Three-index conditions on a few orbitals: 1,2,3-triazine (C₃H₃N₃), (10e, 10o)

The model geometry is planar C2v, with these bond lengths in Å: C1–C2, C1–C3 1.39; C2–N1, C3–N3 1.33; N1–N2, N2–N3 1.29; C1–H1 1.08; C2–H2, C3–H3 1.08. Angles: C3–C1–C2 115°, N1–C2–C1 121°, H2–C2–C1 123°. H is the Coulomb Hamiltonian of 10 electrons in the 10 natural orbitals of a ¹A₁ CASSCF/cc-pVDZ solution, with 16 inner orbitals (10 a₁, 6 b₂) kept full. This finite model is defined by its integrals in double precision, and its lower bounds say nothing about the continuum.

Orbitals (C2v labels; main atomic weights):
1 (a₁): σ(N–N); N2 2p 46%, N1/N3 2p 37%
2 (b₂): σ(N–N); N1/N3 2p 52%, N2 2p 41%
3 (b₁): π(C–C, C–N, N–N); C2/C3 2p 36%, N1/N3 2p 31%, C1 2p 19%
4 (a₂): π(C–N); N1/N3 2p 57%, C2/C3 2p 42%
5 (b₁): π(C–C, N–N); N2 2p 37%, C1 2p 29%, N1/N3 2p 18%
6 (b₁): π*(C–C, N–N); N2 2p 38%, C1 2p 27%, N1/N3 2p 24%
7 (a₂): π*(C–N); C2/C3 2p 57%, N1/N3 2p 42%
8 (b₁): π*(C–C, C–N, N–N); C2/C3 2p 39%, N1/N3 2p 26%, C1 2p 24%
9 (a₁): σ*(N–N); N1/N3 2p 38%, N2 2s 27%, N2 2p 20%
10 (b₂): σ*(N–N); N2 2p 48%, N1/N3 2p 29%

The determinant Φ with occupations |2222200000⟩ lies at −278.6314 hartree. E is H's lowest singlet eigenvalue, in millihartree (mEh) from there, and −E will be called the correlation energy. On which orbitals must T1 and T2′ be imposed to mend the DQG lower bound?

Energy bounds are rounded outwards (lower ones down, upper ones up). The gaps and percentages that follow come from the printed numbers.

⟨H⟩ is linear in the one- and two-electron density matrices (the moments), so its minimum under conditions that every state obeys is a lower bound, here certified in interval arithmetic. The minimizing moments are called the optimum. With annihilators a, occupations n = a†a and their total N, ⟨B†B⟩ ≥ 0 for any linear combination B of monomials aa (D), a†a† (Q) or a†a (G). For aaa (T1) or a†aa (T2), the three-electron terms cancel in ⟨B†B + BB†⟩ ≥ 0. T2′ is ⟨B†B + CC†⟩ ≥ 0, where C is of type a†aa and B adds single annihilators to it. The moments are spin-invariant, and obey the sum rules ⟨X(N − 10)⟩ = ⟨XS_z⟩ = 0 for X = 1 or a†a.

Full CI (4,956 ¹A₁ functions) gives a state Ψ with the leading weights |2222200000⟩ 0.865, |2221111000⟩ 0.026, |2220202000⟩ 0.020, |2222020000⟩ 0.018, |2211201100⟩ 0.012, |2212110100⟩ 0.011 and occupations 1.978, 1.973, 1.958, 1.904, 1.903, 0.100, 0.095, 0.040, 0.029, 0.020. Ψ proves E ≤ −165.044 and is numerically exact, so a lower bound's gap to that is its own slack. DQG gives E ≥ −195.4 in 0.3 s, a gap of 30.356 mEh, or 18% of the correlation energy.

Restricted to k orbitals, T1 and T2′ are matrices with one row for each operator, or k(2k² − k + 1) spin-adapted rows. The DQG optimum, with (uncertified) occupations 1.971, 1.969, 1.946, 1.891, 1.889, 0.113, 0.111, 0.051, 0.033, 0.026, violates them by over 10⁻⁵ on 3 of the 45 pairs, 54 of the 120 triples and 176 of the 210 quadruples of orbitals. An eigenvalue is the least value of a condition's mean square over B with coefficients of norm 1. Each line below adds the conditions on one of the most violated sets to DQG, or on all sets of a size at once, as separate matrices.
orbitals | rows | lowest eigenvalue | E ≥ | DQG gap closed
{3,5} | 14 | −0.0018 | −195.4 | 0%
{4,9} | 14 | −0.00023 | −195.4 | 0%
{3,4,6} | 48 | −0.0098 | −195.0 | 1.3%
{5,7,8} | 48 | −0.0097 | −195.0 | 1.3%
{4,6,8} | 48 | −0.0092 | −195.1 | 1.0%
{3,5,6,8} | 116 | −0.016 | −193.6 | 5.9%
{3,4,7,8} | 116 | −0.013 | −194.5 | 3.0%
{4,5,6,7} | 116 | −0.013 | −194.9 | 1.6%
{3,4,6,8} | 116 | −0.012 | −194.5 | 3.0%
all pairs | 630 | – | −195.4 | 0%
all triples | 5760 | – | −193.8 | 5.3%

Now grow the best of those quadruples, 3 [π(C–C, C–N, N–N)], 5 [π(C–C, N–N)], 6 [π*(C–C, N–N)] and 8 [π*(C–C, C–N, N–N)], by adding each time the orbital that exposes the lowest eigenvalue. The DQG optimum violates T1 on the set. Take B₁ = a₈↑a₆↓a₆↑ and B₂ = a₈↑a₅↓a₅↑ (braces are anticommutators).
rounded mean of | Ψ | DQG
{B₁†, B₁} = n₆↑n₆↓n₈↑ + (1−n₆↑)(1−n₆↓)(1−n₈↑) = 1 − n₆↑ − n₆↓ − n₈↑ + n₆↑n₆↓ + n₆↑n₈↑ + n₆↓n₈↑ | 0.9125 | 0.9201
{B₂†, B₂} = n₅↑n₅↓n₈↑ + (1−n₅↑)(1−n₅↓)(1−n₈↑) | 0.0310 | 0.0183
{B₁†, B₂} = [n₈↑ + (1−n₈↑)]a†₆↑a†₆↓a₅↓a₅↑ = a†₆↑a†₆↓a₅↓a₅↑ | −0.1350 | −0.1389
In the last column the cross term's size exceeds the Cauchy–Schwarz limit √(0.9201×0.0183) = 0.1298. For B = B₁ + 6B₂, ⟨B†B + BB†⟩ = 0.9201 + 36×0.0183 − 12×0.1389 = −0.0879, against 0.4085 in Ψ.
The DQG optimum violates T2′ on the set. Take B₁ = n₃↓a₃↑, B₂ = n₅↑a₃↑, B₃ = a†₃↓a₆↓a₆↑ and B₄ = a†₃↓a₅↓a₅↑, with {B₂†, B₃} = 0.
rounded mean of | Ψ | DQG
{B₁†, B₁} = n₃↑n₃↓ + (1−n₃↑)n₃↓ = n₃↓ | 0.9789 | 0.9732
{B₂†, B₂} = n₃↑n₅↑ + (1−n₃↑)n₅↑ | 0.9516 | 0.9444
{B₃†, B₃} = (1−n₃↓)n₆↑n₆↓ + n₃↓(1−n₆↑)(1−n₆↓) | 0.9159 | 0.9242
{B₄†, B₄} = (1−n₃↓)n₅↑n₅↓ + n₃↓(1−n₅↑)(1−n₅↓) | 0.0361 | 0.0235
{B₁†, B₂} = n₃↑n₃↓n₅↑ + (1−n₃↑)n₃↓n₅↑ = n₃↓n₅↑ | 0.9374 | 0.9347
{B₁†, B₃} = a†₃↑a†₃↓a₃↓a†₃↓a₆↓a₆↑ = a†₃↑a†₃↓a₆↓a₆↑ | −0.0386 | −0.0664
{B₁†, B₄} = a†₃↑a†₃↓a₃↓a†₃↓a₅↓a₅↑ = a†₃↑a†₃↓a₅↓a₅↑ | 0.0083 | 0.0132
{B₂†, B₄} = a†₃↓a₅↓a₅↑a†₃↑a†₅↑a₅↑ = −a†₃↑a†₃↓a₅↓a₅↑ | −0.0083 | −0.0132
{B₃†, B₄} = [(1−n₃↓) + n₃↓]a†₆↑a†₆↓a₅↓a₅↑ = a†₆↑a†₆↓a₅↓a₅↑ | −0.1350 | −0.1389
For B = 2B₁ − 2B₂ − B₃ − 7B₄, the last column gives ⟨B†B + BB†⟩ = 4×0.9732 + 4×0.9444 + 0.9242 + 49×0.0235 − 8×0.9347 + 4×0.0664 − 28×0.0132 − 28×0.0132 − 14×0.1389 = −0.1497, against 0.7072 in Ψ. With 116 rows on {3,5,6,8} (0.4 s), E ≥ −193.6: 5.9% of the DQG gap is closed.

Adding orbital 1, 2, 4, 7, 9 or 10 would expose an eigenvalue of −0.0041, −0.0043, −0.010, −0.011, −0.0032 or −0.0018, so 7 [π*(C–N)] is next. The previous optimum violates T1 on the enlarged set. Take B₁ = a₈↑a₇↑a₅↑, B₂ = a₇↑a₆↑a₃↑, B₃ = a₇↑a₆↑a₅↑ and B₄ = a₈↑a₇↑a₃↑.
rounded mean of | Ψ | optimum
{B₁†, B₁} = n₅↑n₇↑n₈↑ + (1−n₅↑)(1−n₇↑)(1−n₈↑) = 1 − n₅↑ − n₇↑ − n₈↑ + n₅↑n₇↑ + n₅↑n₈↑ + n₇↑n₈↑ | 0.0246 | 0.0255
{B₂†, B₂} = n₃↑n₆↑n₇↑ + (1−n₃↑)(1−n₆↑)(1−n₇↑) | 0.0126 | 0.0142
{B₃†, B₃} = n₅↑n₆↑n₇↑ + (1−n₅↑)(1−n₆↑)(1−n₇↑) | 0.0069 | 0.0102
{B₄†, B₄} = n₃↑n₇↑n₈↑ + (1−n₃↑)(1−n₇↑)(1−n₈↑) | 0.0073 | 0.0063
{B₁†, B₂} = −[n₇↑ + (1−n₇↑)]a†₅↑a†₈↑a₆↑a₃↑ = −a†₅↑a†₈↑a₆↑a₃↑ | 0.0110 | 0.0118
{B₁†, B₃} = −[n₅↑n₇↑ − (1−n₅↑)(1−n₇↑)]a†₈↑a₆↑ = (1 − n₅↑ − n₇↑)a†₈↑a₆↑ | −0.0004 | −0.0036
{B₁†, B₄} = [n₇↑n₈↑ − (1−n₇↑)(1−n₈↑)]a†₅↑a₃↑ = −(1 − n₇↑ − n₈↑)a†₅↑a₃↑ | 0.0020 | 0.0016
{B₂†, B₃} = [n₆↑n₇↑ − (1−n₆↑)(1−n₇↑)]a†₃↑a₅↑ = −(1 − n₆↑ − n₇↑)a†₃↑a₅↑ | −0.0004 | −0.0022
{B₂†, B₄} = −[n₃↑n₇↑ − (1−n₃↑)(1−n₇↑)]a†₆↑a₈↑ = (1 − n₃↑ − n₇↑)a†₆↑a₈↑ | 0.0003 | −0.0040
{B₃†, B₄} = −[n₇↑ + (1−n₇↑)]a†₅↑a†₆↑a₈↑a₃↑ = −a†₅↑a†₆↑a₈↑a₃↑ | 0.0056 | 0.0073
For B = B₁ − B₂ + 2B₃ − 3B₄, the last column gives ⟨B†B + BB†⟩ = 0.0255 + 0.0142 + 4×0.0102 + 9×0.0063 − 2×0.0118 − 4×0.0036 − 6×0.0016 + 4×0.0022 − 6×0.0040 − 12×0.0073 = −0.0132, against 0.0311 in Ψ.
The previous optimum violates T2′ on the enlarged set. Take B₁ = a†₇↓a₆↑a₃↑, B₂ = a†₈↓a₇↑a₅↑ and B₃ = a†₇↓a₈↑a₅↑, with {B₁†, B₂} = 0.
rounded mean of | Ψ | optimum
{B₁†, B₁} = n₃↑n₆↑(1−n₇↓) + (1−n₃↑)(1−n₆↑)n₇↓ = n₇↓ + n₃↑n₆↑ − n₃↑n₇↓ − n₆↑n₇↓ | 0.0362 | 0.0405
{B₂†, B₂} = n₅↑n₇↑(1−n₈↓) + (1−n₅↑)(1−n₇↑)n₈↓ | 0.0277 | 0.0214
{B₃†, B₃} = n₅↑(1−n₇↓)n₈↑ + (1−n₅↑)n₇↓(1−n₈↑) | 0.0088 | 0.0044
{B₁†, B₃} = [(1−n₇↓) + n₇↓]a†₃↑a†₆↑a₈↑a₅↑ = a†₃↑a†₆↑a₈↑a₅↑ | −0.0110 | −0.0118
{B₂†, B₃} = −[n₅↑ + (1−n₅↑)]a†₇↑a†₇↓a₈↓a₈↑ = −a†₇↑a†₇↓a₈↓a₈↑ | −0.0076 | −0.0111
For B = B₁ + B₂ + 3B₃, the last column gives ⟨B†B + BB†⟩ = 0.0405 + 0.0214 + 9×0.0044 − 6×0.0118 − 6×0.0111 = −0.0359, against 0.0315 in Ψ. With 230 rows on {3,5,6,7,8} (0.4 s), E ≥ −191.7: 12% of the DQG gap is closed.

Adding orbital 1, 2, 4, 9 or 10 would expose an eigenvalue of −0.0033, −0.0033, −0.018, −0.0026 or −0.0020, so 4 [π(C–N)] is next. The previous optimum violates T1 on the enlarged set. Take B₁ = a₇↑a₃↓a₃↑ and B₂ = a₇↑a₄↓a₄↑.
rounded mean of | Ψ | optimum
{B₁†, B₁} = n₃↑n₃↓n₇↑ + (1−n₃↑)(1−n₃↓)(1−n₇↑) = 1 − n₃↑ − n₃↓ − n₇↑ + n₃↑n₃↓ + n₃↑n₇↑ + n₃↓n₇↑ | 0.0409 | 0.0369
{B₂†, B₂} = n₄↑n₄↓n₇↑ + (1−n₄↑)(1−n₄↓)(1−n₇↑) | 0.0073 | 0.0024
{B₁†, B₂} = [n₇↑ + (1−n₇↑)]a†₃↑a†₃↓a₄↓a₄↑ = a†₃↑a†₃↓a₄↓a₄↑ | 0.0086 | 0.0141
In the last column the cross term's size exceeds the Cauchy–Schwarz limit √(0.0369×0.0024) = 0.0094. For B = B₁ − 2B₂, ⟨B†B + BB†⟩ = 0.0369 + 4×0.0024 − 4×0.0141 = −0.0099, against 0.0357 in Ψ.
The previous optimum violates T2′ on the enlarged set. Take B₁ = a†₇↓a₆↑a₃↑, B₂ = a†₄↓a₅↑a₃↑ and B₃ = a†₃↓a₅↑a₄↑, with {B₁†, B₃} = 0.
rounded mean of | Ψ | optimum
{B₁†, B₁} = n₃↑n₆↑(1−n₇↓) + (1−n₃↑)(1−n₆↑)n₇↓ = n₇↓ + n₃↑n₆↑ − n₃↑n₇↓ − n₆↑n₇↓ | 0.0362 | 0.0374
{B₂†, B₂} = n₃↑(1−n₄↓)n₅↑ + (1−n₃↑)n₄↓(1−n₅↑) | 0.0318 | 0.0246
{B₃†, B₃} = (1−n₃↓)n₄↑n₅↑ + n₃↓(1−n₄↑)(1−n₅↑) | 0.0146 | 0.0189
{B₁†, B₂} = [n₃↑ + (1−n₃↑)]a†₄↓a†₆↑a₇↓a₅↑ = a†₄↓a†₆↑a₇↓a₅↑ | 0.0215 | 0.0273
{B₂†, B₃} = −[n₅↑ + (1−n₅↑)]a†₃↑a†₃↓a₄↓a₄↑ = −a†₃↑a†₃↓a₄↓a₄↑ | −0.0086 | −0.0141
For B = B₁ − 2B₂ − B₃, the last column gives ⟨B†B + BB†⟩ = 0.0374 + 4×0.0246 + 0.0189 − 4×0.0273 − 4×0.0141 = −0.0109, against 0.0576 in Ψ. With 402 rows on {3,4,5,6,7,8} (0.8 s), E ≥ −184.46: 36% of the DQG gap is closed.

Adding orbital 1, 2, 9 or 10 would expose an eigenvalue of −0.0038, −0.0080, −0.0040 or −0.0049, so 2 [σ(N–N)] is next. With 644 rows on {2,3,4,5,6,7,8} (1.0 s), E ≥ −183.73: 38% of the DQG gap is closed.

Adding orbital 1, 9 or 10 would expose an eigenvalue of −0.0088, −0.0053 or −0.0049, so 1 [σ(N–N)] is next. With 968 rows on {1,2,3,4,5,6,7,8} (1.8 s), E ≥ −181.06: 47% of the DQG gap is closed.

Adding orbital 9 or 10 would expose an eigenvalue of −0.010 or −0.0048, so 9 [σ*(N–N)] is next. With 1,386 rows on {1,2,3,4,5,6,7,8,9} (4.2 s), E ≥ −175.93: 64% of the DQG gap is closed.

Orbital 10 [σ*(N–N)] comes last. With 1,910 rows on {1,2,3,4,5,6,7,8,9,10} (9.2 s), E ≥ −166.812: 94% of the DQG gap is closed, and 1.768 mEh (1.1% of the correlation energy) is left.

So 8 of the 10 orbitals, with 51% of the rows, bring 50% of what all 10 gain.